Five strictly correlated electrons in a row of two model atoms

On a continuous line, the density ρ is a sum of normalized peaks, with weights 2.9 for exp(−3|x|) and 2.1 for exp(−2|x − 4|). Pairs at distance d repel with w = exp(−d/5)/d. V is the least mean repulsion of any plan, a joint distribution of the five positions with density ρ.

Bounds on the repulsion are rounded outwards (lower ones down, upper ones up), but the terms of a sum to the nearest. Gaps come from the printed numbers.

Let N(x) be the mean number to the left of x. For falling, convex w, Seidl's plan is optimal (Colombo, De Pascale and Di Marino): draw t uniformly from (0, 1), and put the electrons where N(x) = t, t + 1, t + 2, t + 3 and t + 4. It keeps the count in every interval as steady as whole numbers allow. Here the electrons' territories meet at x = −0.12, 0.16, 2.83 and 4.02.

To bound its energy, cut t into K equal slices. Since w is convex, a pair's mean repulsion in a slice is at least w at its mean distance (Jensen), and at most the chord of w there, drawn across all distances that the positions' ranges allow (w at the least, if they are unbounded). For K = 5, with the chords from unrounded positions:
t | ranges of the positions | mean positions | repulsion ≥ | ≤
0 to 0.2 | −∞ to −0.66, −0.12 to −0.06, 0.16 to 0.24, 2.83 to 3.37, 4.02 to 4.14 | −0.994, −0.093, 0.199, 3.149, 4.078 | 0.9269 + 0.6603 + 0.1054 + 0.0715 + 3.2304 + 0.1613 + 0.1041 + 0.1879 + 0.1187 + 0.8939 ≥ 6.46 | 8.00
0.2 to 0.4 | −0.66 to −0.43, −0.06 to −0.01, 0.24 to 0.35, 3.37 to 3.63, 4.14 to 4.28 | −0.532, −0.037, 0.295, 3.512, 4.204 | 1.830 + 1.025 + 0.110 + 0.082 + 2.819 + 0.139 + 0.101 + 0.163 + 0.117 + 1.258 ≥ 7.64 | 8.18
0.4 to 0.6 | −0.43 to −0.29, −0.01 to 0.04, 0.35 to 0.52, 3.63 to 3.80, 4.28 to 4.48 | −0.3573, 0.0119, 0.4321, 3.7179, 4.3743 | 2.5158 + 1.0818 + 0.1086 + 0.0820 + 2.1880 + 0.1286 + 0.0958 + 0.1577 + 0.1153 + 1.3360 ≥ 7.80 | 8.33
0.6 to 0.8 | −0.29 to −0.20, 0.04 to 0.09, 0.52 to 0.88, 3.80 to 3.92, 4.48 to 4.83 | −0.244, 0.063, 0.673, 3.863, 4.636 | 3.063 + 0.908 + 0.107 + 0.077 + 1.451 + 0.123 + 0.088 + 0.166 + 0.114 + 1.108 ≥ 7.20 | 7.80
0.8 to 1 | −0.20 to −0.12, 0.09 to 0.16, 0.88 to 2.83, 3.92 to 4.02, 4.83 to ∞ | −0.160, 0.124, 1.779, 3.975, 5.329 | 3.327 + 0.350 + 0.106 + 0.061 + 0.434 + 0.120 + 0.068 + 0.294 + 0.138 + 0.563 ≥ 5.46 | 7.02

Averaging over the slices, with the last upper bound standing for V in gap/V:
K | V ≥ | V ≤ | gap/V | time
1 | 5.62 | no bound | – | 0.01 s
2 | 6.47 | 12.83 | 90% | 0.01 s
5 | 6.912 | 7.866 | 14% | 0.03 s
20 | 7.023 | 7.100 | 1.1% | 0.1 s
100 | 7.0324 | 7.0377 | 0.075% | 0.5 s
500 | 7.03307 | 7.03356 | 0.0070% | 2 s

The dual certificate is the Kantorovich potential u, whose slope at x is the leftward force from the other electrons when one is at x. With u(−∞) = 0, uncertified and from unrounded positions:
x | ρ | N(x) | the others | u′ | u
−1.5 | 0.048 | 0.016 | −0.1, 0.2, 2.9, 4.0 | 0.92 | 1.14
−1 | 0.22 | 0.072 | −0.1, 0.2, 3.1, 4.1 | 1.99 | 1.82
−0.5 | 0.97 | 0.324 | 0.0, 0.3, 3.5, 4.2 | 6.12 | 3.59
0 | 4.4 | 1.450 | −0.4, 0.4, 3.7, 4.3 | 0.11 | 8.28
0.5 | 0.97 | 2.577 | −0.3, 0.0, 3.8, 4.5 | −5.90 | 3.71
1 | 0.22 | 2.830 | −0.2, 0.1, 3.9, 4.9 | −1.76 | 2.05
1.5 | 0.062 | 2.891 | −0.2, 0.1, 4.0, 5.1 | −0.64 | 1.50
2 | 0.049 | 2.916 | −0.2, 0.1, 4.0, 5.3 | −0.15 | 1.31
2.5 | 0.11 | 2.951 | −0.1, 0.1, 4.0, 5.5 | 0.23 | 1.33
3 | 0.28 | 3.042 | −1.2, −0.1, 0.2, 4.0 | 0.65 | 1.54
3.5 | 0.77 | 3.286 | −0.5, 0.0, 0.3, 4.2 | 1.86 | 2.13
4 | 2.1 | 3.950 | −0.1, 0.1, 2.5, 5.5 | −0.11 | 2.98
4.5 | 0.77 | 4.614 | −0.3, 0.0, 0.5, 3.8 | −2.19 | 1.97
5 | 0.28 | 4.858 | −0.2, 0.1, 1.2, 4.0 | −1.01 | 1.21
5.5 | 0.10 | 4.948 | −0.1, 0.1, 2.5, 4.0 | −0.57 | 0.83
6 | 0.038 | 4.981 | −0.1, 0.2, 2.7, 4.0 | −0.36 | 0.61

Moving the peaks, with their shapes fixed (K = 200):
centres | V ≥ | V ≤
0, 2 | 8.8679 | 8.8700
0, 3 | 7.5625 | 7.5645
0, 6 | 6.6138 | 6.6159
0, 8 | 6.4549 | 6.4572